A ground-state bootstrap for a spin-½ chain with XXZ, XZZ and YY terms

Each site n ∈ ℤ has a spin ½, with Pauli matrices Xₙ, Yₙ, Zₙ, and

H = Σₙ [−XₙXₙ₊₁Zₙ₊₂ − 0.5 (XₙZₙ₊₁Zₙ₊₂ + YₙYₙ₊₁)].

Without a trial state, bound ⟨YₙYₙ₊₁⟩ and the energy per site, e, in every translation-invariant ground state.

Bounds are rounded outwards (lower ones down, upper ones up). Widths and percentages come from the printed bounds.

A ground state is stationary and no local operator A can lower its energy, so ⟨[H, A]⟩ = 0 and ⟨A†[H, A]⟩ ≥ 0. Here

[H, Xₙ] = 2i(0.5Yₙ₋₁Zₙ + 0.5ZₙYₙ₊₁ − Xₙ₋₂Xₙ₋₁Yₙ − 0.5Xₙ₋₂Zₙ₋₁Yₙ − 0.5Xₙ₋₁YₙZₙ₊₁),
[H, Yₙ] = 2i(Xₙ₋₂Xₙ₋₁Xₙ + 0.5Xₙ₋₂Zₙ₋₁Xₙ + 0.5Xₙ₋₁XₙZₙ₊₁ − Xₙ₋₁ZₙZₙ₊₁ − ZₙXₙ₊₁Zₙ₊₂ − 0.5ZₙZₙ₊₁Zₙ₊₂),
[H, Zₙ] = 2i(−0.5Yₙ₋₁Xₙ − 0.5XₙYₙ₊₁ + Xₙ₋₁YₙZₙ₊₁ + YₙXₙ₊₁Zₙ₊₂ + 0.5YₙZₙ₊₁Zₙ₊₂).

A semidefinite program over locally translation-invariant density matrices on three spins gives only ⟨YₙYₙ₊₁⟩ ≥ −1. Each line adds one equation, or the real part of one inequality, rescaled and with its strings translated to the origin. It was picked for its gain and brevity, from up to 12 violated ones tried at that step. Its value at the previous optimum and the program's new bound follow. Any last steps that gained almost nothing are left out.
- A = 2X₁ + Z₁ − 2iZ₁Y₂: ⟨18Y₁Y₂ − 8Y₁Y₃ + 16X₁X₂Z₃ + 17X₁Z₂Z₃ − 8Z₁X₂Z₃ − 4Z₁Z₂Z₃⟩ ≥ 8 (was −26.00), and now ⟨YₙYₙ₊₁⟩ ≥ −0.799.
- A = X₁X₂ − 2Z₁X₂ + Z₁Z₂: ⟨6Y₁Y₂ − 2Y₁Y₃ + 6X₁X₂Z₃ + 3Z₁X₂Z₃⟩ ≥ 0 (was −5.41), and now ⟨YₙYₙ₊₁⟩ ≥ −0.648.

Starting afresh from e ≤ 1.619:
- A = Z₁ + iX₁Y₂: ⟨2Y₁Y₂ − Y₁Y₃ + 6X₁X₂Z₃ − 2X₁Z₂X₃ + 2X₁Z₂Z₃ − Z₁X₂Z₃ + 2Z₁Z₂Z₃⟩ ≥ 1 (was −13.29), and now e ≤ 0.319.
- A = Y₁ + Y₂ − iY₁Y₂: ⟨X₁X₂X₃ − 7X₁X₂Z₃ − 2X₁Z₂X₃ − 6X₁Z₂Z₃ − Z₁X₂Z₃ + 2Z₁Z₂Z₃⟩ ≤ 0 (was 8.57), and now e ≤ 0.178.
- A = X₁ − iZ₁Y₂: ⟨2Y₁Y₂ − Y₁Y₃ + X₁X₂X₃ + 2X₁X₂Z₃ + 2X₁Z₂Z₃⟩ ≥ 1 (was −3.13), and now e ≤ 0.021.
No short condition was found that clearly improves ⟨YₙYₙ₊₁⟩ ≤ 1.

The state may be averaged over complex conjugation and over the Pauli strings that commute with H, which settles many equations. With the remaining ones that fit the window (for single strings A within it), and the inequalities of all A on k adjacent spins, the bounds are as follows. Widths are those of e, relative to the estimate |e| ≈ 0.87699 from the trial state below.

spins | k | equations | ⟨YₙYₙ₊₁⟩ | e | width / |e| | time
3 | 2 | 1 | −0.624 to 1 | −1.619 to −0.166 | 166% | 0.08 s
4 | 2 | 1 | −0.459 to 1 | −1.001 to −0.166 | 95% | 0.1 s
5 | 3 | 4 | −0.145 to 0.936 | −1.001 to −0.510 | 56% | 0.3 s
6 | 4 | 36 | 0.065 to 0.790 | −1.001 to −0.625 | 43% | 6 s

A matrix-product state of bond dimension 32 has ⟨YₙYₙ₊₁⟩ = 0.7014 and proves e ≤ −0.87699. On six spins:

conditions | ⟨YₙYₙ₊₁⟩
equations only | −1 to 1
equations, k = 1 | −0.601 to 1
equations, k = 2 | −0.338 to 1
equations, k = 3 | −0.115 to 0.837
equations, k = 4 | 0.065 to 0.790
e ≤ −0.87699 only | 0.408 to 0.922
equations, k = 4, e ≤ −0.87699 | 0.446 to 0.782

The interval from commutators, of width 0.725, is 1.4 times wider than the one from the trial energy, of width 0.514. On six spins positivity alone gives e ≥ −1.001, and commutators add nothing to these digits. Without a trial state, the best bounds are 0.065 ≤ ⟨YₙYₙ₊₁⟩ ≤ 0.790 and −1.001 ≤ e ≤ −0.625. They come from the first table's row for six spins. The programs' certificates are not printed.